Lowest level of a polyomino of 16 squares with repulsive walls

· · A B C D ·
E F G H I J K
L · M N O · ·
P · · · · · ·

In the union of these 16 unit squares, a particle has the energy ∫|∇ψ|² + ∮αψ², so that ∂ψ/∂n + αψ = 0 on the boundary. Here α = 2 on every wall. Bound the lowest eigenvalue λ, in the continuum. How does λ respond to a change of one wall?

Bounds are rounded outwards (lower ones down, upper ones up). Gaps come from the printed bounds.

A constant ψ gives λ ≤ (2×24)/16 = 3. Along a straight run of squares, the energy per unit probability is at least the lowest level of an interval with the same length and end coefficients.

direction | runs | length | α at the ends | level ≥
along x | ABCD | 4 | 2, 2 | 0.3997
along x | EFGHIJK | 7 | 2, 2 | 0.1546
along x | L, P | 1 | 2, 2 | 2.9606
along x | MNO | 3 | 2, 2 | 0.6319
along y | AGM, BHN, CIO, ELP | 3 | 2, 2 | 0.6319
along y | DJ | 2 | 2, 2 | 1.1596
along y | F, K | 1 | 2, 2 | 2.9606

No square's two runs are cheaper than E's, so slicing gives λ ≥ 0.7865.

From above, try a piecewise bilinear ψ with these corner values:

 ·  ·  3  7  8  6  2  ·
 0  1  7 18 20 14  5  0
 0  1  7 18 19  9  3  1
 0  0  3  7  7  3  ·  ·
 0  0  ·  ·  ·  ·  ·  ·

Summed over A to P, ∫|∇ψ|² = (724 + 808 + 712 + 460 + 6 + 216 + 726 + 16 + 454 + 420 + 84 + 4 + 724 + 796 + 816 + 0)/6 = 1161 and ∫ψ² = (3106 + 6724 + 5536 + 1864 + 12 + 684 + 5988 + 12664 + 8872 + 2370 + 222 + 4 + 3106 + 6250 + 3648 + 0)/36 = 10175/6. The integral of ψ² is 1339/3 where α = 2. So λ ≤ 12322/10175 ≤ 1.212.

Hersch's method gives each shared edge its own number p, and adds p∫ψ² over that edge to the energy on one side and −p∫ψ² on the other, which changes nothing in total. Each square then separates into intervals with these Robin coefficients at their ends (α at walls), and λ is at least the lowest square's level. The table gives each interval's two coefficients and its ground state, with rounded constants and coordinates measured within the square, and adds up the exact levels, each rounded down.

square | x ends: ground state | y ends: ground state | level ≥
A | (2, −0.365): sin(0.760x + 0.36) | (−0.388, 2): sin(0.733(1−y) + 0.35) | 0.5774 + 0.5367 = 1.1141
B | (0.365, 0.098): cos(0.656x − 0.51) | (−0.304, 2): sin(0.826(1−y) + 0.39) | 0.4303 + 0.6830 = 1.1133
C | (−0.098, 0.518): cos(0.568x + 0.17) | (−0.24, 2): sin(0.889(1−y) + 0.42) | 0.3230 + 0.7900 = 1.1130
D | (−0.518, 2): sin(0.545(1−x) + 0.27) | (−0.223, 2): sin(0.904(1−y) + 0.42) | 0.2965 + 0.8178 = 1.1143
E | (2, −1.258): sinh(1.20x + 0.70) | (1.361, 2): cos(1.60y − 0.70) | −1.4466 + 2.5618 = 1.1152
F | (1.258, −1.352): cosh(1.36x + 1.6) | (2, 2): cos(1.72y − 0.86) | −1.8467 + 2.9606 = 1.1139
G | (1.352, −0.364): sin(0.609x + 0.42) | (0.404, 0.388): cos(0.862y − 0.44) | 0.3706 + 0.7423 = 1.1129
H | (0.364, 0.154): cos(0.698x − 0.48) | (0.358, 0.304): cos(0.791y − 0.42) | 0.4870 + 0.6264 = 1.1134
I | (−0.154, 0.758): cos(0.635x + 0.24) | (0.534, 0.24): cos(0.842y − 0.56) | 0.4037 + 0.7097 = 1.1134
J | (−0.758, 1.393): sinh(0.591(1−x) + 0.45) | (2, 0.223): sin(1.21y + 0.54) | −0.3488 + 1.4624 = 1.1136
K | (−1.393, 2): sinh(1.36(1−x) + 0.83) | (2, 2): cos(1.72y − 0.86) | −1.8449 + 2.9606 = 1.1157
L | (2, 2): cos(1.72x − 0.86) | (1.393, −1.361): sinh(1.36y + 2.2) | 2.9606 − 1.8463 = 1.1143
M | (2, −0.349): sin(0.778x + 0.37) | (2, −0.404): sin(0.713y + 0.34) | 0.6054 + 0.5080 = 1.1134
N | (0.349, 0.204): cos(0.724x − 0.45) | (2, −0.358): sin(0.768y + 0.37) | 0.5240 + 0.5897 = 1.1137
O | (−0.204, 2): sin(0.921(1−x) + 0.43) | (2, −0.534): sin(0.516y + 0.25) | 0.8486 + 0.2657 = 1.1143
P | (2, 2): cos(1.72x − 0.86) | (2, −1.393): sinh(1.36y + 0.83) | 2.9606 − 1.8449 = 1.1157

Hence λ ≥ 1.1129, set by G. Subdividing tightens this. Each row below uses the optimal p on its grid for the lower bound, and Rayleigh–Ritz with piecewise biquadratic functions for the upper one. Graded parts grow as 1:3:5:… from both ends.

parts per side | numbers p | functions | lower | upper | gap/upper | time
1 | 20 | 89 | 1.1135 | 1.1218 | 0.74% | 7 ms
2 equal | 104 | 305 | 1.1171 | 1.1207 | 0.32% | 20 ms
4 graded | 464 | 1121 | 1.11936 | 1.12031 | 0.085% | 40 ms
8 graded | 1952 | 4289 | 1.12001 | 1.12026 | 0.022% | 0.1 s
16 graded | 8000 | 16769 | 1.120191 | 1.120255 | 0.0057% | 0.8 s

With a single wall changed, the same two methods give these enclosures of λ, for seven of the 14 walls.

wall | α | lower | upper
bottom of JK | 2 → 0 | 1.010 | 1.011
right of D | 2 → 0 | 1.083 | 1.084
bottom of F | 2 → 0 | 1.088 | 1.089
top of ABCD | 2 → 0 | 0.6445 | 0.6446
top of K | 2 → 0 | 1.108 | 1.109
bottom of MNO | 2 → 0 | 0.7684 | 0.7686
top of EF | 2 → 0 | 1.075 | 1.076